Ternary alloy on the fcc lattice: how to share the energy among clusters

The infinite fcc lattice consists of the integer points (x, y, z) with x + y + z even, with metric R² = x² + y² + z². Each site holds an atom X, Y or Z. An X or Y has the energy −μ, and a pair of them has V, labelled by its symmetry class and species. Z has no energy.

class | R² | example | pairs per site
1 | 2 | (0,0,0) to (1,1,0) | 6
2 | 4 | (0,0,0) to (2,0,0) | 3

Bound the ground-state energy per site, E₀, for (V₁_XX, V₁_YY, V₁_XY, V₂_XX, V₂_YY, V₂_XY, μ_X, μ_Y) = (5, 2, 2, 2, 1, −2, 5, 26), (4, 3, 1, −1, 1, 2, 14, 8) and (10, 2, 7, 6, 5, −7, 33, 7).

With θ and P the fractions of sites and of ordered pairs that hold those species, the energy per site is E = 6V₁_XX P₁_XX + 6V₁_YY P₁_YY + 12V₁_XY P₁_XY + 3V₂_XX P₂_XX + 3V₂_YY P₂_YY + 6V₂_XY P₂_XY − μ_X θ_X − μ_Y θ_Y. If a cluster's energy ε averages to E over its symmetry images, then E₀ ≥ min ε. Equal shares divide each coefficient by the number of such terms in the cluster. Optimized shares, from a linear program, move weight between terms that are congruent under the lattice's symmetries. Consistent marginals also allow differences of congruent products that are not in H, which average to zero too. Every bound is checked exactly on all states. The clusters need not be nested, and a site's letter also stands for its value.

sites | cluster | terms in θ_X, θ_Y, P₁_XX, P₁_YY, P₁_XY, P₂_XX, P₂_YY, P₂_XY | states up to symmetry
4 | a (1,−1,0), b (0,0,0), c (2,0,0), d (1,1,0) | 4, 4, 4, 4, 8, 2, 2, 4 | 21
6 | a (1,0,−1), b (1,−1,0), c (0,0,0), d (2,0,0), e (1,1,0), f (1,0,1) | 6, 6, 12, 12, 24, 3, 3, 6 | 56
7 | a (1,0,−1), b (1,−1,0), c (0,0,0), d (2,0,0), e (1,1,0), f (1,0,1), g (0,1,1) | 7, 7, 15, 15, 30, 3, 3, 6 | 495

The 4-site cluster can be checked by hand. The table below lists its states up to symmetry, with their sums of the terms in θ_X, θ_Y, P₁_XX, P₁_YY, P₁_XY, P₂_XX, P₂_YY, P₂_XY, and their energies.
For (5, 2, 2, 2, 1, −2, 5, 26), equal shares for (θ_X, θ_Y, P₁_XX, P₁_YY, P₁_XY, P₂_XX, P₂_YY, P₂_XY) are (−5/4, −13/2, 15/2, 3, 3, 3, 3/2, −3), which gives ε₁ ≥ −12.
For (4, 3, 1, −1, 1, 2, 14, 8), equal shares are (−7/2, −2, 6, 9/2, 3/2, −3/2, 3/2, 3), which gives ε₂ ≥ −17/2.
For (10, 2, 7, 6, 5, −7, 33, 7), equal shares are (−33/4, −7/4, 15, 3, 21/2, 9, 15/2, −21/2), which gives ε₃ ≥ −41/2.

abcd | sums of its terms | 4ε₁ | 2ε₂ | 4ε₃
ZZZZ | 0, 0, 0, 0, 0, 0, 0, 0 | 0 | 0 | 0
ZZZX | 1, 0, 0, 0, 0, 0, 0, 0 | −5 | −7 | −33
ZZZY | 0, 1, 0, 0, 0, 0, 0, 0 | −26 | −4 | −7
ZZXX | 2, 0, 1, 0, 0, 0, 0, 0 | 20 | −2 | −6
ZZXY | 1, 1, 0, 0, 1, 0, 0, 0 | −19 | −8 | 2
ZZYY | 0, 2, 0, 1, 0, 0, 0, 0 | −40 | 1 | −2
ZXXZ | 2, 0, 0, 0, 0, 1, 0, 0 | 2 | −17 | −30
ZXXX | 3, 0, 2, 0, 0, 1, 0, 0 | 57 | 0 | 57
ZXXY | 2, 1, 0, 0, 2, 1, 0, 0 | 0 | −15 | 47
ZXYZ | 1, 1, 0, 0, 0, 0, 0, 1 | −43 | −5 | −82
ZXYX | 2, 1, 1, 0, 1, 0, 0, 1 | −6 | 3 | −13
ZXYY | 1, 2, 0, 1, 1, 0, 0, 1 | −45 | 3 | −35
ZYYZ | 0, 2, 0, 0, 0, 0, 1, 0 | −46 | −5 | 16
ZYYX | 1, 2, 0, 0, 2, 0, 1, 0 | −27 | −6 | 67
ZYYY | 0, 3, 0, 2, 0, 0, 1, 0 | −48 | 9 | 33
XXXX | 4, 0, 4, 0, 0, 2, 0, 0 | 124 | 14 | 180
XXXY | 3, 1, 2, 0, 2, 1, 0, 1 | 43 | 8 | 92
XXYY | 2, 2, 1, 1, 2, 0, 0, 2 | −20 | 17 | −8
XYYX | 2, 2, 0, 0, 4, 1, 1, 0 | 4 | −10 | 154
XYYY | 1, 3, 0, 2, 2, 0, 1, 1 | −41 | 14 | 42
YYYY | 0, 4, 0, 4, 0, 0, 2, 0 | −44 | 26 | 80

For (5, 2, 2, 2, 1, −2, 5, 26), take species Z where 3x + 5y − z ≡ 0 mod 12; otherwise species Y (6-site cell). Its moments (θ_X, θ_Y, P₁_XX, P₁_YY, P₁_XY, P₂_XX, P₂_YY, P₂_XY) are (0, 5/6, 0, 2/3, 0, 0, 2/3, 0), so E₀ ≤ −35/3. The table gives a lowest state of each cluster under equal shares, and its lower bounds. Gaps, in brackets, are relative to the ordering energy (a uniformly random configuration’s energy minus this one’s), −10/3 + 35/3 = 25/3. Consistent marginals gain nothing over optimized shares on these clusters. An entry “same” repeats the bound to its left.

sites | lowest state | equal | optimized
4 | ZYYY | −12 (4.0%) | same
6 | ZYYYYY | −35/3 | same
7 | XYZYZYY | −447/35 (13%) | −35/3

So E₀ = −35/3. On 7 sites equal shares pick XYZYZYY, which, averaged over the cluster's symmetries, gives ⟨cʸ⟩ = 1/3 but ⟨gʸ⟩ = 1 (aˣ is 1 if a holds X, and otherwise 0), although these are congruent.

For (4, 3, 1, −1, 1, 2, 14, 8), take species Y at (1,2,−1), (0,0,0), (2,1,1), (0,3,1), (0,0,2), (1,2,3); species X at (1,−1,0), (1,1,0), (3,1,0), (1,3,0), (1,−1,2), (1,1,2), (3,1,2), (1,3,2); otherwise species Z, with periods (4,0,0), (2,4,0), (2,0,4) (32-site cell). Its moments are (1/4, 3/16, 0, 0, 1/16, 1/4, 1/24, 0), so E₀ ≤ −39/8. Gaps, in brackets, are relative to the ordering energy, 39/8. Consistent marginals gain nothing over optimized shares on these clusters.

sites | lowest state | equal | optimized
4 | ZXXZ | −17/2 (74%) | same
6 | ZZXXZY | −6 (23%) | same
7 | ZXZYXZY | −213/35 (25%) | −39/8

So E₀ = −39/8. On 7 sites equal shares pick ZXZYXZY, which gives ⟨aˣ⟩ = 1/3 but ⟨gˣ⟩ = 0.

For (10, 2, 7, 6, 5, −7, 33, 7), take species Y at (0,0,0); species X at (0,2,0); otherwise species Z, with periods (1,0,1), (1,2,−1), (−1,2,1) (4-site cell). Its moments are (1/4, 1/4, 1/24, 1/24, 1/24, 0, 0, 1/4), so E₀ ≤ −14. Gaps, in brackets, are relative to the ordering energy, 3 + 14 = 17. Consistent marginals gain nothing over optimized shares on these clusters.

sites | lowest state | equal | optimized
4 | ZXYZ | −41/2 (38%) | same
6 | ZXXYYZ | −43/3 (2.0%) | same
7 | ZXXYYZZ | −526/35 (6.1%) | −14

So E₀ = −14. On 7 sites equal shares pick ZXXYYZZ, which gives ⟨aʸ⟩ = 1/3 but ⟨gʸ⟩ = 0.

The linear programs for the two largest clusters took 0.03 s on 6 sites and 0.3 s on 7 sites.